How low can the lattice energy of rigid-ion CsSrF₃ be, over all crystal structures?

Ions are modelled as classical hard spheres with central point charges: Cs⁺ of radius 1.7 Å, Sr²⁺ of radius 1.2 Å and F⁻ of radius 1.35 Å. Two ions that don't overlap have the energy Z_i Z_j/r, with r in Å, so the unit is e²/(4πε₀ Å), about 14.4 eV. The radii only define a model, which needn't reproduce a real compound. Bound E₀, the infimum of the Ewald energy per formula unit over all periodic arrangements with the composition CsSrF₃, at any density and with any cell.

Bounds are rounded outwards (lower ones down, upper ones up), and the separate crystals' energies up. Gaps come from the printed bounds, as does the final percentage saved, which is rounded up.

Onsager spreads each charge over its ion's surface. By Newton's theorem no pair energy changes, and the total with the self-energies Z²/(2R) is a nonnegative field energy. So E₀ ≥ −(1/1.7 + 4/1.2 + 3/1.35)/2 ≈ −(0.5882 + 3.3333 + 2.2222)/2 ≥ −3.072. Shells of like sign may overlap, since that only lowers their repulsion. So the cations' shells can grow by δ if the anions' shrink by δ. The best δ solves 1/(1.7 + δ)² + 4/(1.2 + δ)² = 3/(1.35 − δ)², and δ = 0.21 gives E₀ ≥ −(1/1.91 + 4/1.41 + 3/1.14)/2 ≈ −(0.5236 + 2.8369 + 2.6316)/2 ≥ −2.997.

The contact distances are Cs–Cs 3.4, Cs–Sr 2.9, Cs–F 3.05, Sr–Sr 2.4, Sr–F 2.55, F–F 2.7, and the radius ratios are 1.26 and 0.89. Each structure type (or its antitype) below has its free parameters tuned within a range and is shrunk until ions touch. Only the nearest shells are listed.
type | F around Cs | F around Sr | touching, to 0.5% | volume (Å³) | E, at most
tilted perovskite (c/a = 2.33) | 3 at 3.05, 6 at 3.51 | 6 at 2.55, 6 at 5.17 | Cs–F, Sr–F | 124 | −2.454
ilmenite (c/a = 2.83) | 6 at 3.05–3.06, 3 at 4.49 | 6 at 2.55, 3 at 4.86 | Cs–F, Sr–F | 134 | −2.453
cubic perovskite | 12 at 3.61, 24 at 6.25 | 6 at 2.55, 24 at 5.70 | Sr–F | 133 | −2.426
BaNiO₃ (c/a = 1) | 6 at 3.61, 6 at 4.30 | 6 at 2.55, 6 at 5.69 | Sr–F | 161 | −2.335
The first is R-3c (hexagonal axes) with a = 7.168 and c/a = 2.331, Cs at (0, 0, 1/4), Sr at (0, 0, 0), F at (0.426, 0, 1/4). Separate crystals, CsF (CsCl type, −0.5779) + SrF₂ (fluorite type, −1.9759), give −2.553, which is lower.
The tilted perovskite type lies 0.543 above the better smearing bound. No shells overlap in it, so all of that is field energy.

More generally, replace each pair energy by a smooth h_ij(r) that is no larger beyond contact. If the matrix of Fourier transforms ĥ_ij(k) is positive semidefinite, the sum of h over all pairs and self-pairs is a sum of squares over k, so E₀ ≥ −[h_CsCs(0) + h_SrSr(0) + 3h_FF(0)]/2. A semidefinite program takes h_ij as a Gaussian-smoothed pair energy plus a polynomial in r² times a Gaussian, and interval arithmetic verifies it. Its dual is the relaxed optimum, a set of neighbour shells (uncertified, and counted only above 0.02 neighbours) that no crystal need have. Gaps are relative to the best lattice energy found.
method | F touching Cs | F touching Sr | h_CsCs(0), h_SrSr(0), h_FF(0) | lower bound | gap | seconds (per Gaussian width)
ionic radii | – | – | 0.588, 3.333, 0.741 | −3.072 | 20% | –
shifted radii | – | – | 0.5236, 2.8369, 0.8772 | −2.997 | 17% | –
degree 3 | 7.54 | 13.1 | 0.531, 2.653, 0.768 | −2.744 | 7.5% | 0.4
degree 7 | 5.11 | 12.2 | 0.483, 2.582, 0.768 | −2.685 | 5.2% | 0.6
degree 15 | 4.85 | 12 | 0.478, 2.570, 0.770 | −2.679 | 4.9% | 1.2
degree 23 | 4.85 | 12 | 0.478, 2.569, 0.770 | −2.679 | 4.9% | 2.6
So −2.679 ≤ E₀ ≤ −2.553.

nearest shells | relaxed optimum | tilted perovskite type
Cs around Cs | 0.081 at 7.72, 3.73 at 8.15 | 6 at 4.99, 6 at 6.94
Sr around Cs | 4.39 at 4.18, 2.7 at 5.71 | 2 at 4.18, 6 at 4.37
F around Cs | 4.85 at 3.05, 12.6 at 5.46 | 3 at 3.05, 6 at 3.51
Sr around Sr | 9.85 at 3.60, 7.66 at 5.11 | 6 at 4.99, 6 at 6.94
F around Sr | 12 at 2.55, 33.5 at 4.88 | 6 at 2.55, 6 at 5.17
F around F | 9.36 at 3.02, 17.4 at 4.64 | 4 at 3.51, 4 at 3.70
Without the hard cores between like charges, the gap grows by less than a hundredth of itself.

So forming CsSrF₃ from the separate crystals above can save at most 5.0% of their lattice energy.